Boundary terms in a cluster bound for the Hubbard model with exchange on a branched chain with three sites per cell at n = 1

Spin-½ electrons move on an infinite one-dimensional lattice with sites A, B and C in each cell. Each cell's bonds, with the far end's cell offset in brackets, are of two types:
  α: A–C, B–C
  β: C–C(1)
Coordination numbers are 1 for A and B, and 4 for C.

  H = Σ_bonds [−t T_ij + J S_i·S_j] + Σ_sites (U/2) q_i²,

with T_ij = Σ_σ (c†_iσ c_jσ + h.c.), q_i = n_i − 1 and S_i the spin at i. Here t = 1, J = −0.4 and U = 4. There is n = 1 electron per site, and e is the ground-state energy per site.

Take the cluster A0 C0 A1 B1 C1 C2, with sites numbered 1 to 6 in that order. Sites are named by position, so B1 is site B of cell 1. Which equalities between the means of equivalent operators raise its lower bound on e most, once the weights of H's own terms are optimized?

Bounds are rounded outwards (lower ones down, upper ones up). Gaps and percentages come from the printed numbers.

Averaging a ground state over the lattice's symmetries keeps its energy and gives equivalent terms equal means. The equivalent sites are A ~ B. So if a cluster operator h has the same total coefficient, for each type of term, as one cell of H, then 3e = ⟨h⟩, which is at least the lowest level λ of h over all sectors of particle number and Sᶻ. Particle–hole symmetry makes a chemical potential unnecessary. A cluster's means refer to the lowest state of h, or to a mixture if there are several. The cluster has the bonds α 12 35 45, β 25 56. Equal weights give
  h = −(2/3)(T_12 + T_35 + T_45) − 0.5(T_25 + T_56) + (4/3)(q_1² + q_3² + q_4²) + (2/3)(q_2² + q_5² + q_6²) − (4/15)(S_1·S_2 + S_3·S_5 + S_4·S_5) − 0.2(S_2·S_5 + S_5·S_6),
and e ≥ −0.55178. The largest sector has 400 states. Some of the means that should agree are (uncertified)
  q_1² 0.218, q_3² 0.142, q_4² 0.142;
  q_2² 0.270, q_5² 0.369, q_6² 0.150;
  T_12 1.560, T_35 0.988, T_45 0.988;
  S_1·S_2 −0.519, S_3·S_5 −0.231, S_4·S_5 −0.231;
  T_25 0.642, T_56 0.968;
  S_2·S_5 −0.064, S_5·S_6 −0.194.
The optimized weights round to
  h = −0.12 T_12 − 1.88(T_35 + T_45)/2 − 0.53 T_25 − 0.47 T_56 − 0.13 S_1·S_2 − 0.67(S_3·S_5 + S_4·S_5)/2 − 0.23 S_2·S_5 − 0.17 S_5·S_6 + 0.34 q_1² + 3.66(q_3² + q_4²)/2 + 0.14 q_2² + 1.9 q_5² − 0.04 q_6².
With 0, 1, 2, … electrons the lowest levels are about 6.00, 2.72, 0.41, −0.76, −1.16, −1.332, −1.332, −1.332, −1.16, −0.76, 0.41, 2.72, 6.00. The proved minimum gives e ≥ −1.33229/3 ≥ −0.44410. A separate certificate, not shown, has less rounded coefficients, and its own minimum over all particle numbers gives −0.44262.

Upper bounds come from trial states. Uncorrelated sites, filled at random so as to minimize just the on-site terms, have energy 0. A Hartree–Fock state in a doubled cell (local spins up to 0.44, hardly any net spin) gives e ≤ −0.37189. Matrix-product states of bond dimension 16, 40 and 100 give e ≤ −0.41036, −0.41222 and −0.41247. A gap is the distance from a lower bound to −0.41247, relative to the energy 0.41247 gained over the uncorrelated sites.

If operators F and G are equivalent in the lattice, a multiple of F − G may be added to h, and the best one forces ⟨F⟩ = ⟨G⟩. We write X_ij = Σ_σ (c†_iσ c_jσ + h.c.)(n_i,−σ − ½), Y_ij = Σ_σ (c†_iσ c_jσ + h.c.)(n_i,−σ − n_j,−σ)², S_ij = ½ c†_i σ c_j + h.c. (σ being the Pauli matrices) and R_kij = c†_k↑ c†_k↓ (c_i↓ c_j↑ + c_j↓ c_i↑) + h.c. For the five types of operator whose means disagree most, among simple ones on up to three orbitals, imposing just the most violated relation gives
  S_4·S_6 − S_1·S_5, with mean 0.130: e ≥ −0.44108;
  X_36 − X_15, with mean 0.074: e ≥ −0.44019;
  q_5² S_4·S_6 − q_2² S_1·S_5, with mean 0.073: e ≥ −0.43996;
  X_63 − X_51, with mean 0.072: e ≥ −0.44117;
  q_5 T_46 − q_2 T_15, with mean 0.052: e ≥ −0.44139.
Each step below makes such trials and keeps the best, reoptimizing all coefficients. An arrow is a translation, and ~ another symmetry.
step | F | G | their sites | ⟨F⟩, ⟨G⟩ before | both after | lower bound | its rise as a share of the starting gap
1 | q_5² S_4·S_6 | q_2² S_1·S_5 | C1 B1 C2 ~ C0 A0 C1 | 0.019, −0.054 | 0.001 | −0.43996 | 8.8%
2 | Y_12 | Y_45 | A0 C0 ~ B1 C1 | 0.741, 0.700 | 0.707 | −0.43922 | 2.5%
3 | R_215 | R_536 | C0 A0 C1 → C1 A1 C2 | 0.176, 0.152 | 0.161 | −0.43802 | 4.0%
4 | X_36 | X_15 | A1 C2 → A0 C1 | 0.098, 0.075 | 0.084 | −0.43764 | 1.3%
5 | q_5 T_46 | q_2 T_15 | C1 B1 C2 ~ C0 A0 C1 | −0.151, −0.170 | −0.159 | −0.43723 | 1.4%
6 | S_2·S_15 | S_5·S_36 | C0 A0 C1 → C1 A1 C2 | −0.147, −0.164 | −0.157 | −0.43697 | 0.9%
7 | X_32 | X_15 | A1 C0 ~ A0 C1 | 0.102, 0.082 | 0.092 | −0.43661 | 1.2%
8 | S_2·S_15 | S_5·S_23 | C0 A0 C1 ~ C1 C0 A1 | −0.150, −0.163 | −0.155 | −0.43637 | 0.8%
9 | q_2² S_4·S_6 | q_6² S_2·S_4 | C0 B1 C2 ~ C2 C0 B1 | 0.012, 0.0004 | 0.010 | −0.43611 | 0.9%

At step 3 the largest mismatch, 0.042 between S_1·S_5 and S_2·S_4, would have gained 0.00044, against 0.00120 for the one kept.

Optimizing the weights of H's terms imposes 10 relations and gives −0.44262. Whole families, with P_ij = c†_i↑ c†_i↓ c_j↓ c_j↑ + h.c., add to that:
family | more relations | lower bound | share of that gap closed
+ q_k² S_i·S_j | 28 | −0.43836 | 14%
+ P_ij | 7 | −0.43875 | 13%
+ X_ij | 10 | −0.43921 | 11%
+ R_kij | 14 | −0.43936 | 11%
+ q_i q_j | 7 | −0.43968 | 10%
+ q_i² q_j² | 7 | −0.44016 | 8.2%
+ q_k² T_ij | 14 | −0.44028 | 7.8%
+ Y_ij | 3 | −0.44047 | 7.1%
+ q_k T_ij | 14 | −0.44072 | 6.3%
+ S_i·S_j | 4 | −0.44099 | 5.4%
+ S_k·S_ij | 14 | −0.44135 | 4.2%
+ the families on up to two orbitals together | 38 | −0.43643 | 21%
+ the families on up to three orbitals together | 122 | −0.43363 | 30%
The first eight families' largest mismatches at the optimized weights are q_5² S_4·S_6 0.019 against q_2² S_1·S_5 −0.054; P_15 −0.001 against P_36 −0.018; X_36 0.104 against X_15 0.030; R_215 0.205 against R_536 0.153; q_1 q_5 −0.001 against q_3 q_6 −0.018; q_1² q_2² 0.088 against q_3² q_5² 0.077; q_5² T_12 0.276 against q_6² T_35 0.237; Y_12 0.728 against Y_35 0.686.
The last row took 18 s from a warm start, and the nine chosen relations reach 72% of its gain over their starting point.

The gap 0.02116 of the best bound splits among the terms of H by the difference of their uncertified means:
term | coefficient per site | mean in the bound | in the best trial state | part of the gap
q_i² on A and B | 4/3 | 0.11806 | 0.12784 | 0.013
q_i² on C | 2/3 | 0.31763 | 0.30637 | −0.008
T_ij on α bonds | −2/3 | 0.90483 | 0.97649 | −0.048
S_i·S_j on α bonds | −4/15 | −0.23873 | −0.28270 | 0.012
T_ij on β bonds | −1/3 | 0.84038 | 0.67264 | 0.056
S_i·S_j on β bonds | −2/15 | −0.12675 | −0.09477 | −0.004

Result: −0.43363 ≤ e ≤ −0.41247, a gap of 5.1%. The lower bound comes from adding the families on up to three orbitals together, by a separate certificate that is not shown. The best mean-field energy found, −0.37189, is too high by 0.04058 to 0.06174.